Bounds from the relative motion of a pair: 5 electrons (3 up, 2 down) in a 3D trap at coupling 4

In the 3D continuum and in oscillator units, 5 electrons (3 up, 2 down) have H = Σ (pᵢ² + rᵢ²)/2 + Σ 4/rᵢⱼ, with ten pairs. Bound the lowest energy E.

Final and intermediate bounds are rounded outwards (lower ones down, upper ones up), with their coefficients rounded in the safe direction. Gaps come from the printed bounds.

1. Hall and Post's identity. Σ pᵢ² = ((Σ pᵢ)² + Σ (pᵢ − pⱼ)²)/5, and the same holds for positions. So H is the centre of mass, at 3/2, plus 2/5 of a sum over pairs of h = −∇² + r²/4 + 10/r. Total spin at least 1/2 makes at least 3·5·3/8 + 3/8 = 6 of the 10 pairs triplets on average, and those are odd in r. Odd levels lie higher, so that least number is the worst case.

2. The pair. If φu > 0 and Q = r(h − ε)(φu)/φ ≥ 0, then h ≥ ε at that angular momentum, by Barta's inequality. The polynomial u is the series solution of Q = 0, cut off and rounded down.
Even pairs are lowest at ℓ = 0.
ε = 6.0, φ = exp(−0.12r²): Q = −ru″ − (2 − 0.48r²)u′ + (10 − 5.28r + 0.1924r³)u.
Then u = 1 + 5r gives Q ≥ 44.7r − 24r² + 0.192r³ + 0.962r⁴ ≥ r(r − 2.82)²(5.617 + 0.962r), term by term.
ε = 6.15, φ = exp(−0.16r²): Q = −ru″ − (2 − 0.64r²)u′ + (10 − 5.19r + 0.1476r³)u.
Then u = 1 + 5r + 7.4r² gives Q ≥ 0.41r + 51.2r² − 28.8r³ + 0.738r⁴ + 1.09r⁵ ≥ r²(r − 2.751)²(6.7351 + 1.09r), term by term.
ε = 6.33, φ = exp(−0.21r²): Q = −ru″ − (2 − 0.84r²)u′ + (10 − 5.07r + 0.0736r³)u.
Then u = 1 + 5r + 7.48r² + 4.47r³ gives Q ≥ 0.05r + 0.01r² + 19.41r³ − 11.04r⁴ + 0.5505r⁵ + 0.3289r⁶ ≥ r³(r − 2.834)²(2.4147 + 0.3289r), term by term.
Odd pairs are lowest at ℓ = 1.
ε = 6.43, φ = r·exp(−0.165r²): Q = −ru″ − (4 − 0.66r²)u′ + (10 − 4.78r + 0.1411r³)u.
Then u = 1 + 2.5r gives Q ≥ 20.2r − 10.3r² + 0.141r³ + 0.352r⁴ ≥ r(r − 2.993)²(2.2480 + 0.352r), term by term.
ε = 6.58, φ = r·exp(−0.205r²): Q = −ru″ − (4 − 0.82r²)u′ + (10 − 4.53r + 0.0819r³)u.
Then u = 1 + 2.5r + 2.04r² gives Q ≥ 0.07r + 11.12r² − 5.814r³ + 0.2047r⁴ + 0.1670r⁵ ≥ r²(r − 3.023)²(1.2143 + 0.1670r), term by term.
ε = 6.670, φ = r·exp(−0.235r²): Q = −ru″ − (4 − 0.94r²)u′ + (10 − 4.32r + 0.0291r³)u.
Then u = 1 + 2.5r + 2.068r² + 0.6794r³ gives Q ≥ 0.0008r² + 1.7771r³ − 0.94635r⁴ + 0.060178r⁵ + 0.019770r⁶ ≥ r³(r − 3.11)²(0.1831 + 0.019770r), term by term.
The first polynomials give E ≥ 3/2 + 1.6·6.0 + 2.4·6.43 ≥ 26.53, and the last E ≥ 3/2 + 1.6·6.33 + 2.4·6.670 ≥ 27.63.

3. A trial state. Fill the unit oscillator's orbitals, labelled by Cartesian quanta: (0,0,0) (1,0,0) (0,0,1) for spin up; (0,0,0) (0,1,0) for spin down. The pair distribution follows from the form factors ⟨a|e^(ik·r)|b⟩, quoted without e^(−x/2), where x = k²/2. Each mode contributes the Laguerre polynomial Lₙ(y) on the diagonal, and the squared modulus (m!/n!)y^(n−m)[Lₘ^(n−m)(y)]² between m < n quanta, with y half the square of that component of k. The squared form factors between different orbitals average to x/3 for (0,0,0)(1,0,0), (0,0,0)(0,0,1), (0,0,0)(0,1,0); x²/15 for (1,0,0)(0,0,1).
Averaged over directions, the square of the diagonal form factors' sum is 25 − 10x + x².
Exchange removes the sum of all squared moduli, 3 + 8x²/15 (spin up) and 2 + x²/5 (spin down).
Halving the rest, Σ⟨e^(ik·rᵢⱼ)⟩ = (10 − 5x + 2x²/15)e^(−x). By Fourier transformation, xʲe^(−x) adds to ⟨rˢ⟩ the Gaussian's value times (−s/2)(1 − s/2)…(j − 1 − s/2).
In Σ⟨1/rᵢⱼ⟩ the powers of x count as 1, 1/2, 3/4 times √(2/π), which gives (10 − 5/2 + 0.1)·√(2/π) ≤ 6.0640.
No particle can lose a quantum, so the centre of mass is in its ground state, and the relative motion has the oscillator energy 3 + 6 = 9, half of it kinetic.

4. The upper bound. Stretching only the relative coordinates by t gives ⟨H⟩ ≤ 3/2 + 9/(2t²) + 9t²/2 + 24.256/t. At t = 1.5, E ≤ 29.80.

Result: 27.63 ≤ E ≤ 29.80. Relative to the trial energy's rise above the free level, 29.80 − 21/2 = 19.3, the gaps are 16.9% (first polynomial) and 11.2% (last polynomial). The pair's numerical solution, which guided each ε, would raise 27.63 to 27.85 (uncertified).

Second case. 5 electrons (3 up, 2 down) have H = Σ (pᵢ² + rᵢ²)/2 + Σ 6/rᵢⱼ, with ten pairs.

1. Hall and Post's identity. Σ pᵢ² = ((Σ pᵢ)² + Σ (pᵢ − pⱼ)²)/5, and the same holds for positions. So H is the centre of mass, at 3/2, plus 2/5 of a sum over pairs of h = −∇² + r²/4 + 15/r. Total spin at least 1/2 makes at least 3·5·3/8 + 3/8 = 6 of the 10 pairs triplets on average, and those are odd in r.

2. The pair.
Even pairs are lowest at ℓ = 0.
ε = 7.6, φ = exp(−0.1r²): Q = −ru″ − (2 − 0.4r²)u′ + (15 − 7r + 0.21r³)u.
Then u = 1 + 7.5r gives Q ≥ 105r − 49.5r² + 0.21r³ + 1.57r⁴ ≥ r(r − 3.20)²(10.25 + 1.57r), term by term.
ε = 7.92, φ = exp(−0.175r²): Q = −ru″ − (2 − 0.7r²)u′ + (15 − 6.87r + 0.1275r³)u.
Then u = 1 + 7.5r + 17.6r² + 18.1r³ gives Q ≥ 0.03r + 0.525r² + 175.3r³ − 85.39r⁴ + 2.244r⁵ + 2.307r⁶ ≥ r³(r − 3.204)²(17.027 + 2.307r), term by term.
ε = 8.04, φ = exp(−0.21r²): Q = −ru″ − (2 − 0.84r²)u′ + (15 − 6.78r + 0.0736r³)u.
Then u = 1 + 7.5r + 17.6r² + 18.2r³ + 9.16r⁴ gives Q ≥ 0.12r + 1.05r² + 0.1136r³ + 60.42r⁴ − 30.04r⁵ + 1.339r⁶ + 0.6741r⁷ ≥ r⁴(r − 3.25)²(5.720 + 0.6741r), term by term.
Odd pairs are lowest at ℓ = 1.
ε = 7.9, φ = r·exp(−0.115r²): Q = −ru″ − (4 − 0.46r²)u′ + (15 − 6.75r + 0.1971r³)u.
Then u = 1 + 3.7r gives Q ≥ 0.2 + 48.7r − 23.3r² + 0.197r³ + 0.729r⁴ ≥ r(r − 3.176)²(4.8276 + 0.729r), term by term.
ε = 8.13, φ = r·exp(−0.18r²): Q = −ru″ − (4 − 0.72r²)u′ + (15 − 6.33r + 0.1204r³)u.
Then u = 1 + 3.75r + 4.99r² gives Q ≥ 0.02r + 53.81r² − 24.29r³ + 0.4515r⁴ + 0.6007r⁵ ≥ r²(r − 3.43)²(4.572 + 0.6007r), term by term.
ε = 8.22, φ = r·exp(−0.2r²): Q = −ru″ − (4 − 0.8r²)u′ + (15 − 6.22r + 0.09r³)u.
Then u = 1 + 3.75r + 5.00r² + 3.03r³ gives Q ≥ 0.03r + 0.135r² + 22.44r³ − 11.24r⁴ + 0.45r⁵ + 0.2727r⁶ ≥ r³(r − 3.198)²(2.1941 + 0.2727r), term by term.
The first polynomials give E ≥ 3/2 + 1.6·7.6 + 2.4·7.9 = 32.62, and the last E ≥ 3/2 + 1.6·8.04 + 2.4·8.22 ≥ 34.09.

3. A trial state. As in the last case.

4. The upper bound. Stretching only the relative coordinates by t gives ⟨H⟩ ≤ 3/2 + 9/(2t²) + 9t²/2 + 36.384/t. At t = 1.67, E ≤ 37.46.

Result: 34.09 ≤ E ≤ 37.46. Relative to the trial energy's rise above the free level, 37.46 − 21/2 = 26.96, the gaps are 18.0% (first polynomial) and 12.5% (last polynomial). The pair's numerical solution would raise 34.09 to 34.52 (uncertified).

Third case. 5 electrons (3 up, 2 down) have H = Σ (pᵢ² + rᵢ²)/2 + Σ 10/rᵢⱼ, with ten pairs.

1. Hall and Post's identity. Σ pᵢ² = ((Σ pᵢ)² + Σ (pᵢ − pⱼ)²)/5, and the same holds for positions. So H is the centre of mass, at 3/2, plus 2/5 of a sum over pairs of h = −∇² + r²/4 + 25/r. Total spin at least 1/2 makes at least 3·5·3/8 + 3/8 = 6 of the 10 pairs triplets on average, and those are odd in r.

2. The pair.
Even pairs are lowest at ℓ = 0.
ε = 10.3, φ = exp(−0.05r²): Q = −ru″ − (2 − 0.2r²)u′ + (25 − 10r + 0.24r³)u.
Then u = 1 + 12r gives Q ≥ 1 + 290r − 118r² + 0.24r³ + 2.88r⁴ ≥ r(r − 3.67)²(21.37 + 2.88r), term by term.
ε = 10.6, φ = exp(−0.115r²): Q = −ru″ − (2 − 0.46r²)u′ + (25 − 9.91r + 0.1971r³)u.
Then u = 1 + 12.5r + 50.4r² gives Q ≥ 0.19r + 1141r² − 452.9r³ + 2.463r⁴ + 9.933r⁵ ≥ r²(r − 3.817)²(78.291 + 9.933r), term by term.
ε = 10.82, φ = exp(−0.165r²): Q = −ru″ − (2 − 0.66r²)u′ + (25 − 9.83r + 0.1411r³)u.
Then u = 1 + 12.5r + 50.4r² + 95.4r³ + 97.8r⁴ gives Q ≥ 0.27r + 0.575r² + 0.2371r³ + 1697r⁴ − 696.1r⁵ + 13.46r⁶ + 13.79r⁷ ≥ r⁴(r − 3.790)²(117.98 + 13.79r), term by term.
Odd pairs are lowest at ℓ = 1.
ε = 10.7, φ = r·exp(−0.11r²): Q = −ru″ − (4 − 0.44r²)u′ + (25 − 9.6r + 0.2016r³)u.
Then u = 1 + 6.2r gives Q ≥ 0.2 + 145r − 56.8r² + 0.201r³ + 1.24r⁴ ≥ r(r − 3.854)²(9.7589 + 1.24r), term by term.
ε = 10.97, φ = r·exp(−0.165r²): Q = −ru″ − (4 − 0.66r²)u′ + (25 − 9.32r + 0.1411r³)u.
Then u = 1 + 6.25r + 14.69r² + 17.39r³ gives Q ≥ 0.03r + 0.105r² + 317.37r³ − 126.77r⁴ + 2.0727r⁵ + 2.4537r⁶ ≥ r³(r − 3.878)²(21.103 + 2.4537r), term by term.
ε = 11.18, φ = r·exp(−0.23r²): Q = −ru″ − (4 − 0.92r²)u′ + (25 − 8.88r + 0.0384r³)u.
Then u = 1 + 6.25r + 14.73r² + 17.69r³ + 12.09r⁴ + 4.855r⁵ + 1.093r⁶ gives Q ≥ 0.07r + 0.08r² + 0.0692r³ + 0.0272r⁴ + 0.050632r⁵ + 7.2248r⁶ − 3.2083r⁷ + 0.18643r⁸ + 0.041971r⁹ ≥ r⁶(r − 3.780)²(0.50373 + 0.041971r), term by term.
The first polynomials give E ≥ 3/2 + 1.6·10.3 + 2.4·10.7 = 43.66, and the last E ≥ 3/2 + 1.6·10.82 + 2.4·11.18 ≥ 45.64.

3. A trial state. As in the last case.

4. The upper bound. Stretching only the relative coordinates by t gives ⟨H⟩ ≤ 3/2 + 9/(2t²) + 9t²/2 + 60.64/t. At t = 1.94, E ≤ 50.89.

Result: 45.64 ≤ E ≤ 50.89. Relative to the trial energy's rise above the free level, 50.89 − 21/2 = 40.39, the gaps are 17.9% (first polynomial) and 13.0% (last polynomial). The pair's numerical solution would raise 45.64 to 46.10 (uncertified).